Lower bounds from spin-reflection positivity for an acyclic C₁₂H₁₄ non-Kekulé diradical in the Pariser–Parr–Pople model

The molecule is C₁₂H₁₄, with the SMILES [CH2]C(=C)C(=C)C([CH2])=CC=CC=C. Its 12 carbons, numbered in that order, have one π orbital each, and the 11 bonds are 1–2–3, 4–5, 6–7, 8–9–10–11–12, 2–4, 4–6 and 6–8. The Hamiltonian is H = −t Σ hᵢⱼ + U Σ nᵢ↑nᵢ↓ + Σ Vᵢⱼ(nᵢ − 1)(nⱼ − 1), where hᵢⱼ = Σσ (c†ᵢσ cⱼσ + h.c.) hops along a bond. Here t = 2.4 eV and U = 11.13 eV. The geometry is idealized as flat, with bonds of 1.4 Å and 120° angles; 1–2–4–6, 2–4–6–8, 4–6–8–9, 6–8–9–10, 8–9–10–11 and 9–10–11–12 are trans. The last sum has each pair of atoms once. At r Å apart, Vᵢⱼ is the Mataga–Nishimoto form U/(1 + Ur/14.4) rounded to 0.01 eV, which at the shortest distances gives 5.35 eV at 1.40 Å, 3.87 eV at 2.425 Å and 3.52 eV at 2.80 Å.

E(M) is the lowest energy of this finite lattice model with 12 π electrons and Sᶻ = M, that is, with total spin at least M. We certify these energies and the spin gap.

Bounds are rounded outwards (lower ones down, upper ones up), unless marked ≈. Differences and percentages come from the printed numbers, and errors marked < are rounded up.

Atoms 1, 3, 4, 7, 8, 10 and 12 form one sublattice, against five in the other, and we start from half the difference, M = 1. Exchange particles and holes for the down spins, with a sign on one sublattice. A state becomes a 792×792 matrix W, indexed by the occupations a of seven up electrons and b of seven down holes. H acts as L(W) = TW + WT + D∘W, where T is the spinless hopping, ∘ multiplies entries, and D(a, b) = ½Σᵢⱼ Vᵢⱼ(aᵢ − bᵢ)(aⱼ − bⱼ) with Vᵢᵢ = 11.13 eV. Moving one electron from atom 1 to 2 costs D = 11.13 − 5.35 = 5.78 eV. The matrix V has no eigenvalue below 4.55 eV, so the cross term −a·Vb is minus a Gram matrix.

Replacing a Hermitian W by |W| can't raise that term and changes no other, so some lowest state has W₀ ⪰ 0 (Lieb). If W ≻ 0 and L(W) ⪰ eW, then E(1) tr(W₀W) = tr(W₀L(W)) ≥ e tr(W₀W). This matrix form of Barta's bound needs only 792×792 factorizations for 627,264 amplitudes. The Hückel levels are ±5.235, ±4.224, ±3.394, ±2.159, ±1.390 and 0 (twice) eV. W = 1 has L(W) = 2T, so the lowest seven give e ≈ 2×(−16.402) = −32.804 eV. The best determinant found gives −17.54318 eV and a converged Lanczos vector −19.61150 eV. Errors below are measured from the latter, as shares of the correlation energy between the two, 2.06832 eV.

The matrix exp(−βT) is a projected spin-density-wave state, and multiplying its entries by exp(−gD), a Jastrow factor, keeps it positive (β and g are in 1/eV). With tr W² = 1 and δ = 10⁻⁷ added to the diagonal, the largest e and the Rayleigh quotient bracket E(1) (a dash is below −100):

β | g = 0 | g = 0.02 | g = 0.05 | g = 0.07 | g = 0.1
0.15 | [−23.7, −13.9] | [−24.3, −13.1] | [−25.3, −11.7] | [−25.9, −10.8] | [−26.7, −9.5]
0.3 | [−68, −17.4] | [−27.6, −17.4] | [−21.8, −16.8] | [−22.4, −16.2] | [−23.5, −15.0]
0.4 | [–, −17.6] | [−59, −18.0] | [−21.5, −18.1] | [−21.2, −17.7] | [−22.3, −16.8]
0.7 | [–, −16.8] | [–, −17.8] | [−40, −18.80] | [−25.5, −19.02] | [−21.9, −18.79]
1.5 | [–, −15.7] | [–, −17.0] | [−70, −18.4] | [−51, −18.96] | [−38, −19.15]
3 | [–, −15.4] | [–, −16.7] | [−91, −18.2] | [−70, −18.80] | [−53, −19.06]

The best lower bound here, at β = 0.4 and g = 0.07, errs by 77%, and the best upper bound, at β = 1.5 and g = 0.1, by 22%. The latter state's own lower bound is worse than that of W = 1. Lanczos vectors grown from W = 1 needn't be positive, so δ is tuned for their lower bounds.

steps | least eigenvalue of W | δ | E(1) ≥ | error | E(1) ≤ | error
4 | −0.03 | 0.1 | −25.53 | 286% | −15.906 | 179%
8 | −0.01 | 0.1 | −22.41 | 135% | −18.856 | 37%
12 | −0.01 | 0.1 | −26.98 | 356% | −19.468 | 6.9%
16 | −0.01 | 0.3 | −29.02 | 455% | −19.596 | 0.75%
24 | −3×10⁻⁴ | 0.003 | −26.44 | 330% | −19.61130 | 0.0097%
32 | −10⁻⁵ | 10⁻⁴ | −21.08 | 71% | −19.61150 | <0.0005%

After 117 Lanczos steps, W's eigenvalues begin 0.826, 0.256, 0.224, 0.191 and 0.185, and 20 of the 792 are below 10⁻⁷. With δ = 10⁻¹⁰ it proves −19.61151 ≤ E(1) ≤ −19.61150 eV, in 6.9 s. Other sectors go the same way.

M | size of W | free electrons | E(M) ≥ | E(M) ≤ | E(M) − E(M − 1)
0 | 924 | −32.804 | −19.6116 | −19.6115 | –
1 | 792 | −32.804 | −19.6116 | −19.6115 | [−0.0001, 0.0001]
2 | 495 | −30.024 | −17.9741 | −17.9740 | [1.6374, 1.6376]
3 | 220 | −25.706 | −15.3698 | −15.3697 | [2.6042, 2.6044]
4 | 66 | −18.918 | −11.1183 | −11.1182 | [4.2514, 4.2516]
5 | 12 | −10.470 | −6.2413 | −6.2412 | [4.8769, 4.8771]
6 | 1 | 0.000 | 0.0000 | 0.0000 | [6.2412, 6.2413]

So E(1) belongs to a triplet, no state lies more than 0.0001 eV below it, and the lowest state of higher spin is 1.6374 to 1.6376 eV above it, against 2.780 eV for free electrons.